Is there a gap in a qubit chain with the moves 001 ↔ 011 and 010 ↔ 100?

Each site of an infinite chain has the states |0⟩, |1⟩, and H = Σhᵢ, where hᵢ acts on 3 consecutive sites as P₁ + P₂ + P₃, with orthogonal projectors on
P₁: 3|001⟩ + |011⟩
P₂: |010⟩ + 2|100⟩
P₃: |101⟩
Bound Δ, the infimum of the positive spectrum over all finite defects and domain walls between zero-energy states.

All bounds are rounded outwards (lower ones down, upper ones up). The percentage width comes from the printed bounds, as does the percentage after “at least”, which is rounded down.

Up to period 3, the repeating patterns on which no term acts are 0 and 1.

Upper bounds. H maps a finite defect in such patterns only to other shapes and positions of it, and any positive level among these is at least Δ (z is the Bloch phase per step, tried at ±1). A search of hundreds of defects for low levels gave this example:
- …000 111… only hops, in steps of 1. On it 10H = 10 + 3z + 3z⁻¹. At z = −1 this is 2/5.

On 4 sites, h₁+h₂ splits the strings on which it acts into connected classes:
0001 0011 0111: [[9,3,0], [3,10,3], [0,3,1]]/10, eigenvalues 0, 7/10, 13/10
0010 0100 0110 1000: [[11,4,3,0], [4,10,0,4], [3,0,1,0], [0,4,0,8]]/10, characteristic polynomial x(x − 1)(50x² − 100x + 33), eigenvalues 0, (10 − √34)/10, 1, (10 + √34)/10
0101 1001 1011: [[12,4,0], [4,17,3], [0,3,11]]/10, characteristic polynomial (x − 2)(50x² − 100x + 49), eigenvalues (10 − √2)/10, (10 + √2)/10, 2
1010 1100: [[6,2], [2,4]]/5, characteristic polynomial 5x² − 10x + 4, eigenvalues (5 − √5)/5, (5 + √5)/5
1101: 1

On 5 sites, h₁+h₂+h₃ has these classes:
00001 00011 00111 01111: [[9,3,0,0], [3,10,3,0], [0,3,10,3], [0,0,3,1]]/10, characteristic polynomial x(x − 1)(50x² − 100x + 41), eigenvalues 0, (10 − 3√2)/10, 1, (10 + 3√2)/10
the 12 strings connected to 00010: eigenvalues 0.000973, 0.412, 0.584, 0.667, …
00101 01001 01011 01101 10001 10011 10111: [[21,4,0,3,0,0,0], [4,19,3,0,4,0,0], [0,3,13,0,0,4,0], [3,0,0,11,0,0,0], [0,4,0,0,17,3,0], [0,0,4,0,3,18,3], [0,0,0,0,0,3,11]]/10, eigenvalues 0.809, 1, 1.11, 1.48, …
10101 11001 11011: [[22,4,0], [4,17,3], [0,3,11]]/10, characteristic polynomial 50x³ − 250x² + 389x − 187, eigenvalues 0.954, 1.61, 2.44
11010 11100: [[6,2], [2,4]]/5, characteristic polynomial 5x² − 10x + 4, eigenvalues (5 − √5)/5, (5 + √5)/5
11101: 1

A short certificate, checked exactly, is M = 0.07{h₁,h₂} + 0.77{h₂,h₃} + 0.16{h₃,h₄} + 0.9{h₁,h₃} + 0.1{h₂,h₄} + {h₁,h₄} + ΣᵢΣ_P aᵢ(P) Pᵢ ≥ 0, where h = ΣP:
projector | a₁, a₂, a₃, a₄ | 1 − Σa
P₁ | 0.02, 0.3, 0.28, 0.04 | 0.36
P₂ | 0.03, 0.18, 0.34, 0.09 | 0.36
P₃ | 0.01, 0.54, 0.08, 0.01 | 0.36
The anticommutators have total weight 1 at each distance up to 3, as in H², and farther terms commute and have products ≥ 0. So the translates of M add up to at most H² − 0.36H, and Δ ≥ 0.36.

Lower bounds. Let εₘ be the least nonzero level of m consecutive terms with open ends. Terms more than 2 apart commute, so their products are ≥ 0, and ‖h‖ ≤ 1. Squaring the block and adding its translates, as Knabe did, then gives Δ ≥ (mεₘ − 2²)/(m − 2), which no length below makes positive. More flexibly, a semidefinite program makes Σᵢⱼhᵢhⱼ/(m − |i − j|) − γΣhᵢ/m + Y⊗1 − 1⊗Y ≥ 0 on the block, where Y acts on the excited states of m − 1 terms, within each class of strings that they connect. Over all translates Y cancels and only distant products are missing, so H² ≥ γH and Δ ≥ γ.
m | largest matrix | εₘ ≥ | in the class of | unknowns in Y | γ | seconds
3 | 12 | 0.000972 | 00010 | 19 | fails (≈ −0.055) | 0.04
4 | 28 | 0.000116 | 000010 | 122 | 0.399999 | 0.06
5 | 60 | 0.00001 | 0000010 | – | not run | 0.01
6 | 124 | 0.000001 | 00000010 | – | not run | 0.02
7 | 252 | 0.0000001 | 000000010 | – | not run | 0.07

What mattered at m = 4. Each version of that inequality is limited by a worst block state (uncertified), whose products at distance 0, 1, … add up to about the best γ, in units of its energy. With Y = 0 it has 3, 40, 8, 49% of its energy on successive terms, whereas Y forces equal shares.
version | % of its energy in the leading parts of h | products by distance | γ
Y = 0 | P₂: 52, P₁: 48, the rest: <1 | 1.000, −0.227, −1.633, 0.021 | none
no products beyond distance 2 | P₁: 100 | 1.000, −0.600, ≈0 | 0.399999
full | P₁: 100 | 1.000, −0.600, ≈0, ≈0 | 0.399999

So 0.399999 ≤ Δ ≤ 2/5, a width of under 0.001% of the upper bound. The level ε₇ ≤ 0.0000002, with ≈0, ≈0, <1, 3, 35, 13, 49% of its energy on successive terms, lies at least 99% below Δ: the ends put it inside the bulk gap.